Glauber dynamics of the Ising antiferromagnet on the stack of honeycomb layers

Every site of the stack of honeycomb layers (each site has 3 in-plane bonds and 2 interlayer bonds) has a spin + or −. A configuration's weight has a factor 3/4 per bond with equal spins. At rate 1 each site is redrawn given the rest. Bound the generator's least nonzero decay rate Δ, for all large periodic systems whose sides are multiples of 6 cells.

All bounds and ranges are rounded outwards (lower limits down, upper ones up). The percentage width comes from the printed bounds.

Dobrushin's bound. A one-site difference between two coupled copies heals at rate 1. It spreads to a neighbour no faster than its influence, the total variation by which it changes that neighbour's law. So Δ ≥ 1 − Σ influence. Throughout, outside neighbours are treated as independent, even if shared or adjacent, which only adds cases. A site's law, as one neighbour (the partner) changes, with one row for each value of its odds:
other neighbours | odds +:− without the partner | P(+) if the partner is +, − | influence (decimals rounded up)
in-plane bond:
in-plane ++, interlayer ++ | 81:256 | 243/1267, 27/91 | 0.1050
in-plane ++, interlayer +− | 9:16 | 27/91, 3/7 | 12/91
in-plane ++, interlayer −− | 1:1 | 3/7, 4/7 | 1/7
in-plane +−, interlayer −− | 16:9 | 4/7, 64/91 | 12/91
in-plane −−, interlayer −− | 256:81 | 64/91, 1024/1267 | 0.1050
interlayer bond:
in-plane +++, interlayer + | 81:256 | 243/1267, 27/91 | 0.1050
in-plane +++, interlayer − | 9:16 | 27/91, 3/7 | 12/91
in-plane ++−, interlayer − | 1:1 | 3/7, 4/7 | 1/7
in-plane +−−, interlayer − | 16:9 | 4/7, 64/91 | 12/91
in-plane −−−, interlayer − | 256:81 | 64/91, 1024/1267 | 0.1050
Here 1 − (3·1/7 + 2·1/7) gives Δ ≥ 2/7.

Pairs. Minus the generator is a sum H of projectors hₓ = 1 − (conditional average over site x), which commute unless adjacent, so H² ≥ H + Σ{h,h′} over bonds. Also {h,h′} ≥ −c(h + h′), with c the two sites' maximal correlation given the rest. The largest distinct values:
bond | their odds without each other | joint weights | c²
in-plane | 1:1, 1:1 | [[3,4], [4,3]] | 7²/(7·7·7·7) = 1/49
interlayer | 1:1, 1:1 | [[3,4], [4,3]] | 7²/(7·7·7·7) = 1/49
So the largest c on each bond equals the largest influence, and this gains nothing on Dobrushin.

Clusters. A semidefinite program shares the products in H² among the bonds and the connected sets of k sites, so that each set's Σb{h,h′} + Σah is ≥ 0 for every boundary. Then Δ ≥ 1 − Σa, summed over the sets that contain a site.
k | shapes | boundary cases | Δ ≥ (each a constant) | Δ ≥ (each a depends on the neighbours) | unknowns in the latter | seconds
2 | 2 | 30 | 0.285 | 0.321 | 20 | 0.03
3 | 3 | 250 | 0.299 | 0.329 | 107 | 0.5
4 | 10 | 2301 | 0.310 | 0.332 | 383 | 24
Without the positive products of non-neighbours, k = 4 gives 0.331.

Upper bound. Δ ≤ ⟨H²⟩/⟨H⟩ for any test function. Take Σεₓuₓ, with u = 1, −1 on +, − and ε alternating in sign. With dₓ = hₓuₓ, the ratio is 1 + 2Σ_bonds Re(ε*ε′)⟨dd′⟩/Σ_sites |ε|²⟨d²⟩. Each average lies between its extremes over all boundary conditions of a surrounding patch:
patch | ⟨d²⟩ | ⟨dd′⟩ in-plane | ⟨dd′⟩ interlayer | Δ ≤
10 sites (0.02 s) | 0.845 to 0.917 | 0.104 to 0.124 | 0.105 to 0.124 | 0.431
14 sites (0.03 s) | 0.863 to 0.909 | 0.108 to 0.123 | 0.109 to 0.122 | 0.404
20 sites (0.5 s) | 0.878 to 0.906 | 0.112 to 0.121 | 0.112 to 0.121 | 0.382
Per cell, the last is 1 + (−6·0.112 − 4·0.112)/(2·0.906). So 0.332 ≤ Δ ≤ 0.382, a width of 13% of the upper bound.